Quantum free energy of a tilted sextic well at T = 1/4

With ħ and Boltzmann's constant 1, H = p²/2 + V on the whole line, and V = (1/2)x⁶ − 2x² + (1/2)x. Bound F = −T ln Z, where Z = tr e^(−H/T).

Bounds are rounded outwards (lower ones down, upper ones up), and the gaps between them come from the printed numbers, unless stated otherwise.

Take a Gaussian state centred at −11/15 with variances 1/6 in x and 3/2 in p. By Wick, ⟨x⁶⟩ ≈ 1.620207 and ⟨x²⟩ ≈ 0.7044444, so ⟨H⟩ ≈ 0.750000 + 0.810104 − 1.408889 − 0.366667 ≈ −0.21545. The variances' product is (n + ½)² = 1/4, and that Bose occupation n gives the entropy S = (n + 1)ln(n + 1) − n ln n = 0. Any state has ⟨H⟩ − TS ≥ F (Gibbs–Bogoliubov), so F ≤ −0.2154.

Oscillator states |n⟩ of frequency 3 about −5/7 have ⟨H⟩ ≈ 0.0462963n³ + 0.707200n² + 2.21445n − 0.215494, whose lowest values are −0.215, 2.752, 7.413, 14.043, 22.920. By Peierls's inequality their Boltzmann factors sum to at most Z, so all those with n ≤ 39 together give F ≤ −0.2154.

From below, V = (11/32)x² + (1/2)x − 125/64 + P with P = ((1/2)x² + 5/4)(x² − 5/4)² ≥ 0. Dropping P lowers every level, and leaves a harmonic well with floor −1503/704 at −8/11 and ω² = 11/16. The floor plus T ln(2 sinh(ω/2T)), about −2.134943 + 0.405341, gives F ≥ −1.7297.

Golden–Thompson, tr e^(A+B) ≤ tr e^A e^B, puts F above its classical value: Z ≤ √(T/2π) ∫e^(−V/T). The first factor is 0.1995, and interval arithmetic puts the integral at most 1297.6, so F ≥ −1.3891. Keeping ω²(x + 5/6)²/2 with the kinetic energy, for ω = 5/6, Mehler's kernel gives Z ≤ √(ω/(2π sinh(ω/T))) ∫exp((κ(x + 5/6)² − V)/T) with κ = ω²/2 − Tω tanh(ω/2T) ≈ 0.1532. The first factor is 0.09734, and with κ unrounded the integral is at most 1505.81, so F ≥ −1.2469.

Jensen's inequality for paths about their centroid (Feynman–Hibbs) smears V with variance 1/(12T) = 1/3 into (1/2)x⁶ + (5/2)x⁴ + (1/2)x² + (1/2)x − 7/18. The same formula then bounds Z from below, with an integral of at least 4.651, so F ≤ 0.0188. Binding paths to their centroid with frequency ω = 3 (Feynman–Kleinert) cuts the variance to v = (T/ω²)(u coth u − 1) ≈ 0.13889094, where u = ω/2T, and adds T ln(sinh u/u) − ω²v/2 ≈ 0.2537626. The potential is then about 0.5x⁶ + 1.042x⁴ − 1.566x² + 0.5x − 0.003925. Unrounded, it gives an integral of at least 13.71, so F ≤ −0.2515.

Another split, picked for its gap in a larger basis, is V = (13/6)x² + (1/2)x − 125/27 + P with P = ((1/2)x² + 5/3)(x² − 5/3)². Now keep P, and let Π project on the harmonic well's lowest states. The levels of ΠHΠ bound F from above. Replacing P by the smaller PΠ(ΠPΠ)⁻¹ΠP (Bazley–Fox) bounds it from below, and changes only finitely many harmonic levels, so the rest sum exactly. Gaps are relative to the estimated mean energy above V's minimum, Δ ≈ 1.68.
states | F ≥ | F ≤ | gap/Δ | time
2 | −0.686 | −0.041 | 38% | <0.01 s
4 | −0.542 | −0.298 | 15% | <0.01 s
6 | −0.446 | −0.390 | 3.3% | <0.01 s
8 | −0.431 | −0.405 | 1.5% | <0.01 s
12 | −0.4251 | −0.4218 | 0.20% | <0.01 s
16 | −0.42397 | −0.42337 | 0.036% | <0.01 s
24 | −0.423768 | −0.423747 | 0.0013% | <0.01 s
32 | −0.4237612 | −0.4237589 | 0.00014% | <0.01 s
With 12 states the first levels lie in [−0.422, −0.417], [0.610, 0.618], [2.67, 2.71], [5.24, 5.32], [8.26, 8.61]. With the first split, 12 states would leave an unrounded gap of 9.2% of Δ.

These are the bounds on F over a range of temperatures, with each simple method's parameters chosen anew.
T | harmonic: F ≥ | classical: F ≥ | Mehler: F ≥ | 32 states | Gaussian: F ≤ | Peierls: F ≤ | Hibbs: F ≤ | Kleinert: F ≤
1 | −2.237 | −1.152 | −1.098 | [−0.760, −0.759] | −0.289 | −0.378 | −0.687 | −0.715
1/2 | −1.827 | −1.129 | −1.051 | [−0.481, −0.480] | −0.215 | −0.216 | −0.266 | −0.375
1/4 | −1.730 | −1.390 | −1.247 | [−0.424, −0.423] | −0.215 | −0.215 | 0.019 | −0.251
1/8 | −1.720 | −1.646 | −1.431 | [−0.420, −0.419] | −0.215 | −0.215 | 1.316 | −0.220
1/16 | −1.720 | −1.821 | −1.553 | [−0.420, −0.419] | −0.215 | −0.216 | 15.419 | −0.216